Two-dimensional H in a harmonic well and in an electric field of 1, odd in x: a lower bound from the local energy, built term by term

An electron moves in the xz plane at distance r from a nucleus of charge 1 fixed at the origin. A harmonic trap centred on the origin has frequency 0.8 along z and 0 across. An electric field of 1 is parallel to z. E is the lowest level that is odd in x. In atomic units
  H = −∇²/2 + V, with V = −1/r + z + 8z²/25.
A large variational calculation gives E ≈ −0.616232 (computed). The task is to prove a lower bound without a basis set.

The configurations are |z| ≤ r. The lowest state is unique and has no nodes beyond those that its symmetry forces, so it is χ times a function of r and z, where χ = x. As ∇²χ = 0, ∇²(χf) = χΔf, where Δf = ∇²f + 2∇χ·∇f/χ. Then
  |∇r|² = 1, |∇z|² = 1, ∇r·∇z = z/r, Δr = 3/r, Δz = 0.

The local energy of φ = χ exp(−S) is
  W = Hφ/φ = V + ΔS/2 − |∇S|²/2.
For any state ψ of this form, integration by parts gives ⟨ψ|H − W|ψ⟩ = ∫|∇ψ − ψ∇φ/φ|²/2 ≥ 0, so E ≥ inf W (Barta's inequality). Here S must be finite inside the region. It may have cusps, but no kink across a line, which would add a delta function to W. W is concave in the coefficients of S, so optimizing them is a convex problem with one constraint for each configuration, and only a few constraints are active. Adding a multiple of f to S changes W at the rate Δf/2 − ∇S·∇f. It can raise the best bound by at most its coefficient times the sum of these rates, weighted by the active constraints' Lagrange multipliers. Limits are for ε → 0⁺. Where W diverges, the constraint is that its leading coefficient is not negative, and the rates are those of that coefficient. The rates use the printed coefficients. Multipliers and optimized values are only computed. The multipliers add up to 1, apart from those where W diverges, and negligible ones are left out. “Proved” means that W ≥ the bound, with its denominators cleared, was verified rigorously for all configurations by Bernstein subdivision. Proved bounds are rounded down, and the gaps and their percentages come from the bounds and E as printed.

Start with S = αr + βz, for which
  W = (3α − 2)/(2r) − α²/2 − β²/2 − αβz/r + z + 8z²/25.
With β = 0 and α = 0.67, E ≥ −1.01 is proved, which leaves a gap of 0.39 to the computed E.
At the optimum, the active constraints are:
  (1) r = 1/ε + 1.6, z = −1.6 (far away, at 90° to +z): W → −α²/2 − β²/2 − 488/625, multiplier 1
  (2) r = ε, z = 0 (at the origin, at 90° to +z): εW → 3α/2 − 1, multiplier 0.44
Constraint (1) lies on r = 1/ε + ℓ, z = −ℓ for some ℓ, where
  W → −α²/2 − β²/2 − ℓ + 8ℓ²/25.

Each new term comes from a scan of simple ones, with constants sized from the variational wave function. Every candidate in turn is added, with all the coefficients roughly optimized, and one is picked by how much of the gap it closes, with a penalty for a long Δf. The other candidates shown are sampled afterwards, favouring those that gain, but leaving out any that beat it or nearly tie. Pairs of the candidates shown are tried too, though some may be skipped. A pair is kept only if it looks clearly better than those tried that include the term picked and have no tiny coefficient. The search also tries dropping a term that it added earlier, or changing any constant in it. These tries are reported only when they are adopted.

Round 1. About 45 candidates are tried for a term γf, including these:
  f = 1/(0.5 + r + z), Δf = −3/(r(0.5 + r + z)²) + 4/(0.5 + r + z)³ + 4z/(r(0.5 + r + z)³).
  f = z/(5 + r²), Δf = 8r²z/(5 + r²)³ − 12z/(5 + r²)².
  f = ln(30 + r²), Δf = 8/(30 + r²) − 4r²/(30 + r²)².
  f = r²/(1 + r), Δf = 8/(1 + r) − 7r/(1 + r)² + 2r²/(1 + r)³.
  f = z²/r, Δf = 2/r − 5z²/r³.
  f = ln(0.5 + r + z), Δf = 3/(r(0.5 + r + z)) − 2/(0.5 + r + z)² − 2z/(r(0.5 + r + z)²).
With all the coefficients optimized again:
  f | rates at (1), (2) | weighted sum | best γ | bound
  1/(0.5 + r + z) | 0, −6 | −2.6 | −0.055 | −0.96
  z/(5 + r²) | 0, 0 | 0 | no gain (meaning under about 1% of what is left to gain)
  ln(30 + r²) | 0, 0 | 0 | no gain
  r²/(1 + r) | −0.67, 0 | −0.67 | −0.13 | −0.95
  z²/r | 0, 1 | 0.44 | no gain
  ln(0.5 + r + z) | 0, 3 | 1.3 | 0.067 | −0.96
Keep r²/(1 + r), so that S = αr + βz + γr²/(1 + r).
With γ = −0.1, β = 0.2 and α = 0.67, E ≥ −0.97 is proved, which leaves a gap of 0.35.
At the optimum, the active constraints are:
  (1) r = 3.5, z = −1.5 (at 115° to +z): multiplier 0.996
  (2) r = 2.8, z = −1.5 (at 122° to +z): multiplier 0.004
  (3) r = ε, z = 0 (at the origin, at 90° to +z): εW → 3α/2 − 1, multiplier 0.0078

Round 2. About 45 candidates are tried for a term δf, including these:
  f = ln(2 + r − z), Δf = 3/(r(2 + r − z)) − 2/(2 + r − z)² + 2z/(r(2 + r − z)²).
  f = z³/(1 + r), Δf = 6z/(1 + r) − 9z³/(r(1 + r)²) + 2z³/(1 + r)³.
  f = z²/(30 + r²), Δf = 2/(30 + r²) − 16z²/(30 + r²)² + 8r²z²/(30 + r²)³.
  f = 1/(5 + r − z), Δf = −3/(r(5 + r − z)²) + 4/(5 + r − z)³ − 4z/(r(5 + r − z)³).
  f = z³/(10 + r), Δf = 6z/(10 + r) − 9z³/(r(10 + r)²) + 2z³/(10 + r)³.
  f = 1/(2 + r − z), Δf = −3/(r(2 + r − z)²) + 4/(2 + r − z)³ − 4z/(r(2 + r − z)³).
With all the coefficients optimized again:
  f | rates at (1), (2), (3) | weighted sum | best δ | bound
  ln(2 + r − z) | −0.044, −0.046, 0.75 | −0.038 | −1.5 | −0.94
  z³/(1 + r) | −0.83, −0.79, 0 | −0.83 | −0.054 | −0.94
  z²/(30 + r²) | 0.016, 0.011, 0 | 0.016 | no gain
  1/(5 + r − z) | 0.0039, 0.0043, −0.06 | 0.0034 | 19 | −0.93
  z³/(10 + r) | −0.30, −0.27, 0 | −0.30 | −0.38 | −0.91
  1/(2 + r − z) | 0.011, 0.013, −0.38 | 0.0080 | 1.6 | −0.95
Keep z³/(10 + r), so that S = αr + βz + γr²/(1 + r) + δz³/(10 + r).
With δ = −0.38, γ = −3, β = 0.4 and α = 3.3, E ≥ −0.93 is proved, which leaves a gap of 0.31.
At the optimum, the active constraints are:
  (1) r = 1/ε + 1.6, z = −1.6 (far away, at 90° to +z): W → −α²/2 − αγ − β²/2 − γ²/2 − 488/625, multiplier 0.55
  (2) r = 1.68, z = −1.64 (at 167° to +z): multiplier 0.45

Round 3. About 45 candidates are tried for a term ηf, including these:
  f = r² − z², Δf = 6. It makes ε²W → −2η² at r = 1/ε, z = 0, so η = 0.
  f = 1/(5 + r + z), Δf = −3/(r(5 + r + z)²) + 4/(5 + r + z)³ + 4z/(r(5 + r + z)³).
  f = ln(10 + r), Δf = 3/(r(10 + r)) − 1/(10 + r)².
  f = z²/r.
  f = z/(30 + r²), Δf = 8r²z/(30 + r²)³ − 12z/(30 + r²)².
  f = ln(10 + r²), Δf = 8/(10 + r²) − 4r²/(10 + r²)².
  f = 1/(5 + r − z).
With all the coefficients optimized again:
  f | rates at (1), (2) | weighted sum | best η | bound
  1/(5 + r + z) | 0, −0.034 | −0.015 | −7.5 | −0.860
  ln(10 + r) | 0, 0.024 | 0.011 | 6.4 | −0.848
  z²/r | 0, −1.4 | −0.63 | −0.13 | −0.891
  z/(30 + r²) | 0, 0.022 | 0.0099 | 22 | −0.824
  ln(10 + r²) | 0, 0.13 | 0.059 | 1.2 | −0.849
  1/(5 + r − z) | 0, 0.010 | 0.0045 | 16 | −0.869
Keep z/(30 + r²), so that S = αr + βz + γr²/(1 + r) + δz³/(10 + r) + ηz/(30 + r²).
With η = 20, δ = −0.39, γ = −2, β = −0.1 and α = 2.3, E ≥ −0.84 is proved, which leaves a gap of 0.22.
At the optimum, the active constraints are:
  (1) r = 1/ε + 1.6, z = −1.6 (far away, at 90° to +z): W → −α²/2 − αγ − β²/2 − γ²/2 − 488/625, multiplier 0.52
  (2) r = 2.41, z = −1.17 (at 119° to +z): multiplier 0.48
  (3) r = 1/ε, z = −1/ε (far away, along −z): ε²W → 8/25 − 2δ², multiplier 0.093

Round 4. About 40 candidates are tried for a term ζf, including these:
  f = z³/r², Δf = 6z/r² − 12z³/r⁴.
  f = z²/(10 + r), Δf = 2/(10 + r) − 7z²/(r(10 + r)²) + 2z²/(10 + r)³.
  f = ln(5 + r + z), Δf = 3/(r(5 + r + z)) − 2/(5 + r + z)² − 2z/(r(5 + r + z)²).
  f = z²/r.
One more from the sample is left out, because its weighted sum of rates is unreliable.
With all the coefficients optimized again:
  f | rates at (1), (2), (3) | weighted sum | best ζ | bound
  z³/r² | 0, −0.45, 0 | −0.22 | −0.063 | −0.815
  z²/(10 + r) | 0, 0.083, 0 | 0.040 | 1.1 | −0.788
  ln(5 + r + z) | 0, 0.014, 0 | 0.0067 | 0.68 | −0.820
  z²/r | 0, 0.32, 0 | 0.15 | 0.086 | −0.810
Keep z²/(10 + r), so that S = αr + βz + γr²/(1 + r) + δz³/(10 + r) + ηz/(30 + r²) + ζz²/(10 + r).
With ζ = 1, η = 24, δ = −0.39, γ = −3, β = −0.01 and α = 3.14, E ≥ −0.794 is proved, which leaves a gap of 0.18.
The search went further, but those steps are left out, as each gained little or was not proved.

In all, S = 3.14r − 0.01z − 3r²/(1 + r) − 0.39z³/(10 + r) + 24z/(30 + r²) + z²/(10 + r)
gives E ≥ −0.794. The gap is 45% of the first one. Optimized, all the terms give −0.788, and leaving out one that was added earlier would give:
  without r²/(1 + r): −1.00
  without z³/(10 + r): −0.812
  without z/(30 + r²): −0.91